Ground-state bootstrap of two coupled Kerr oscillators with one-photon driving

Bosonic modes a and b have, with no cut-off on the number of quanta,
  H = a†²a² − 4a†a + (a† + a) + b†²b² − 4b†b + (b† + b) − 0.25(a†b† + ab).
Bound its lowest eigenvalue E₀ on both sides.

Bounds, including derived ones, are rounded outwards (lower ones down, upper ones up). Widths and growth factors come from the printed numbers, and keep two significant digits.

Means are taken in a ground state, averaged over (a, b) → (b, a) and complex conjugation, so they are real. The equations of motion are
  [a, H] = 2a†a² − 4a − 0.25b† + 1
  [b, H] = 2b†b² − 0.25a† − 4b + 1
Stationarity, ⟨[O, H]⟩ = 0, gives
  O = a: 2⟨a†a²⟩ − 4⟨a⟩ − 0.25⟨b⟩ + 1 = 0
  O = a²: 4⟨a†a³⟩ − 6⟨a²⟩ − 0.5⟨b†a⟩ + 2⟨a⟩ = 0
  O = ab: 2⟨a†a²b⟩ + 2⟨b†ab²⟩ − 0.25⟨a†a⟩ − 8⟨ab⟩ − 0.25⟨b†b⟩ + ⟨a⟩ + ⟨b⟩ − 0.25 = 0
  O = b: 2⟨b†b²⟩ − 0.25⟨a⟩ − 4⟨b⟩ + 1 = 0
No operator lowers the ground energy, so ⟨O†[H, O]⟩ ≥ 0:
  O = a: −2⟨a†²a²⟩ + 4⟨a†a⟩ + 0.25⟨ab⟩ − ⟨a⟩ ≥ 0
  O = a†: 2⟨a†²a²⟩ − 0.25⟨ab⟩ + ⟨a⟩ − 4 ≥ 0
  O = a†a: 0.25⟨ab⟩ − ⟨a⟩ ≥ 0
  O = a†b: 2⟨a†²b†a²b⟩ − 2⟨a†b†²ab²⟩ + 0.25⟨a†a²b⟩ + 4⟨a†b†ab⟩ − 0.25⟨b†ab²⟩ − 2⟨b†²b²⟩ − ⟨a†ab⟩ + ⟨b†ab⟩ + 0.5⟨ab⟩ − ⟨b⟩ ≥ 0

For a short certificate, H equals −18.45 + v†Gv, where the positive pivots of G's Gaussian elimination show that it is a sum of squares:
  v = (b†b, a†a, b, a, b†, a†, 1), G = [1, 0, −0.384, −0.08, 0.384, 0.08, −2.83; 0, 1, −0.08, −0.384, 0.08, 0.384, −2.83; −0.384, −0.08, 0.407, −0.014, 0, −0.125, 1.72; −0.08, −0.384, −0.014, 0.407, −0.125, 0, 1.72; 0.384, 0.08, 0, −0.125, 0.253, 0.014, −1.104; 0.08, 0.384, −0.125, 0, 0.014, 0.253, −1.104; −2.83, −2.83, 1.72, 1.72, −1.104, −1.104, 17.944], pivots ≈ 1.0, 1.0, 0.25, 0.23, 0.0043, 0.0037, 0.061
So E₀ ≥ −18.45.

By themselves, squares O†O with O above degree 2 add nothing, since their leading terms can't cancel. They count in the rows that impose both ⟨O†O⟩ ≥ 0 and ⟨O†[H, O]⟩ ≥ 0. The table has the least and greatest ⟨H⟩ that the constraints allow, for all O up to a degree, from exactly checked semidefinite duals. The width between them is relative to 3.05, the best upper bound's gain over the best coherent state, whose energy is about −15.081.

constraints | free moments | lower | upper | width | seconds
squares only | 21 | −18.154 | none | — | 0.02
both, degree 2 | 29 | −18.153 | −11.39 | 2.2 | 0.06
both, degree 3 | 66 | −18.13328 | −18.072 | 0.020 | 0.4
both, degree 4 | 123 | −18.13274438 | −18.132653 | 3.0×10⁻⁵ | 3
both, degree 5 | 204 | −18.13274427 | −18.13274426 | 3.3×10⁻⁹ | 34

A trial state with 30 oscillator states a mode gives E₀ ≤ −18.13274426. With constraints left out at degree 4, each bound's distance from the opposite end of the best interval, [−18.13274427, −18.13274426], grows by the factor in brackets:

restriction | lower | upper
O above degree 2 only annihilates | −18.1376 (×40000) | −13.78 (×48000)
O above degree 2 has at most one creation operator | −18.13312 (×3100) | −17.89 (×2700)
no O above degree 2 mixes modes | −18.13306 (×2600) | −18.097 (×390)
⟨O†[H, O]⟩ ≥ 0 only to degree 3, stationarity kept | −18.13274467 (×3.4) | −18.1309 (×20)
⟨O†O⟩ only to degree 3 | −18.132755 (×90) | −18.1303 (×27)

With ⟨H⟩ at most the trial state's energy, the constraints bound other means, beside uncertified values.

mean of | certified at degree 4 | an optimum with squares only
a†a | [2.82614, 2.82615] | 2.83
a†²a² | [5.86166, 5.86167] | 5.84
a† + a | [−3.01815, −3.01814] | −3.01
a†² + a² | [3.24545, 3.24546] | 3.19
a†b + b†a | [4.32609, 4.32610] | 4.29
a†b† + ab | [4.84246, 4.84247] | 4.83
a†b†ab | [8.09444, 8.09446] | 8.10

The best coherent state, rounded to a = −1.6 and b = −1.6, gives E₀ ≤ −15.052. On the Fock states |2, 2⟩, |2, 3⟩, |3, 2⟩, |3, 3⟩, |4, 3⟩,
  H = [−12, √3, √3, −0.75, 0; √3, −12, 0, √3, 0; √3, 0, −12, √3, −0.5√3; −0.75, √3, √3, −12, 2; 0, 0, −0.5√3, 2, −10],
and the vector (0.82, −0.75, −0.84, 1, −0.44) gives E₀ ≤ −16.2. The ratio ⟨a†²a²⟩/⟨a†a⟩² is in [0.7338, 0.7339], so the number distribution is narrower than Poisson's. The variance of a + a† is in [0.7885, 0.7886], below the vacuum's 1. The covariance of a†a and b†b is positive, in [0.10731, 0.10740].